Building the Kantorovich potential of three electrons on 13 sites of a square lattice

A finite lattice model has three electrons, at most one per site. The sites are A (1,0), B (2,0), C (3,0), D (4,0), E (0,1), F (1,1), G (2,1), H (3,1), J (1,2), K (2,2), L (3,2), M (2,3), P (3,3):

    A B C D
  E F G H
    J K L
      M P

The Coulomb pair energy 60/r is rounded to w = 60, 42, 30, 27, 21, 20, 19, 17, 15 at squared distances r² = 1, 2, 4, 5, 8, 9, 10, 13, 17. The mean occupations are ρ = A 0.25, B 0.2, C 0.15, D 0.1, E 0.4, F 0.3, G 0.2, H 0.15, J 0.3, K 0.25, L 0.2, M 0.3, P 0.2. A plan is a mixture of configurations (lists of occupied sites) with these means, and V is the least mean repulsion of any plan. No quantum state with these occupations has less.

The pair energies are
   B  C  D  E  F  G  H  J  K  L  M  P
A 60 30 20 42 60 42 27 30 27 21 19 17
B    60 30 27 42 60 42 27 30 27 20 19
C       60 19 27 42 60 21 27 30 19 20
D          15 19 27 42 17 21 27 17 19
E             60 30 20 42 27 19 21 17
F                60 30 60 42 27 27 21
G                   60 42 60 42 30 27
H                      27 42 60 27 30
J                         60 30 42 27
K                            60 60 42
L                               42 60
M                                  60

Given any potential u on the sites, call a configuration's repulsion minus its sum of u its net energy. If c is the lowest of the 286 net energies, averaging gives V ≥ c + Σ u_i ρ_i. Start from the Fermi–Amaldi potential, 2/3 of Σ_{j≠i} w_ij ρ_j, rounded: u = A 63, B 66, C 58, D 45, E 53, F 77, G 81, H 68, J 69, K 78, L 66, M 59, P 56. The lowest is CFP, with c = 68 − 58 − 77 − 56 = −123, so V ≥ −123 + 195.15 = 72.15.

If every lowest configuration has at most k electrons in a set S, but ρ(S) > k, raising u on S by δ gains δ(ρ(S) − k), until a fuller configuration ties. Each step scans many sets for an S with a large gain. It lists the configurations that are lowest, then one that ties with them soonest and its present net energy.
1. S = EGHJKL has ρ = 1.5 but gets none from CFP. AJL has 2 there, at 81 − 63 − 69 − 66 = −117, so δ = 6/2 = 3. Now u = (63, 66, 58, 45, 56, 77, 84, 71, 72, 81, 69, 59, 56), c = −123, V ≥ 76.65.
2. S = ABEFGJKM has ρ = 2.2 but gets at most 2 from AJL, BJL, CFP, FHM, FHP. BEK has 3 there, at 84 − 66 − 56 − 81 = −119, so δ = 4. Now u = (67, 70, 58, 45, 60, 81, 88, 71, 76, 85, 69, 63, 56), c = −131, V ≥ 77.45.
3. S = CDFGJKP has ρ = 1.5 but gets 1 from AJL, BEK, BJL, FHM. CEK has 2 there, at 73 − 58 − 60 − 85 = −130, so δ = 1. Now u = (67, 70, 59, 46, 60, 82, 89, 71, 77, 86, 69, 63, 57), c = −132, V ≥ 77.95.
4. S = ABCDGM has ρ = 1.2 but gets 1 from AJL, BEK, BJL, CEK, DFK, EGP, FHM. ADK has 2 there, at 68 − 67 − 46 − 86 = −131, so δ = 1. Now u = (68, 71, 60, 47, 60, 82, 90, 71, 77, 86, 69, 64, 57), c = −133, V ≥ 78.15.
5. S = JKMP has ρ = 1.05 but gets 1 from ADK, AJL, BEK, BJL, CEK, CFM, DFK, EGM, EGP, FHM. BJP has 2 there, at 73 − 71 − 77 − 57 = −132, so δ = 1. Now u = (68, 71, 60, 47, 60, 82, 90, 71, 78, 87, 69, 65, 58), c = −134, V ≥ 78.2.
6. S = ABCDEFGHJ has ρ = 2.05 but gets 2 from ADK, AJL, BEK, BJL, BJP, CEK, CFM, DFK, EGM, EGP, FHM. AHJ has 3 there, at 84 − 68 − 71 − 78 = −133, so δ = 1. Now u = (69, 72, 61, 48, 61, 83, 91, 72, 79, 87, 69, 65, 58), c = −136, V ≥ 78.25.

No set is short now, yet the lowest configurations still can't be mixed into ρ. Maximizing over all potentials at once, a linear program, gives u = (70, 69, 58, 48, 74, 93, 85, 69, 89, 85, 66, 66, 59), c = −144 and V ≥ 78.4. Its lowest configurations do yield a plan, which attains that bound:
probability | configuration | repulsion | sum of u
0.2 | AJL | 30 + 21 + 30 = 81 | 225
0.15 | BEK | 27 + 30 + 27 = 84 | 228
0.15 | EGP | 30 + 17 + 27 = 74 | 218
0.1 | CFM | 27 + 19 + 27 = 73 | 217
0.1 | FHM | 30 + 27 + 27 = 84 | 228
0.05 | AHJ | 27 + 30 + 27 = 84 | 228
0.05 | BJP | 27 + 19 + 27 = 73 | 217
0.05 | CEK | 19 + 27 + 27 = 73 | 217
0.05 | DFK | 19 + 21 + 42 = 82 | 226
0.05 | DFM | 19 + 17 + 27 = 63 | 207
0.05 | EGM | 30 + 21 + 30 = 81 | 225
Hence V = 0.2·81 + 0.15·84 + 0.15·74 + 0.1·73 + 0.1·84 + 0.05·84 + 0.05·73 + 0.05·73 + 0.05·82 + 0.05·63 + 0.05·81 = 78.4, which is 68.34 below the mean field, Σ_{i<j} w_ij ρ_i ρ_j ≈ 146.74. Relative to that 68.34, the gap was 9.1% initially, 2.6% after step 1, 0.66% after step 3, 0.29% after step 5 and 0.22% after step 6.

A state with this density exceeds V by its mean net energy above c. The next configurations are EHJ (1 above), CFP (2 above), BEM (3 above), DFP (3 above), EHM (3 above) and ADJ (4 above), which ties with three others. So any state with this density, quantum or classical, whose repulsion is at most 78.5 has at least 90% of its probability on the 13 lowest ones.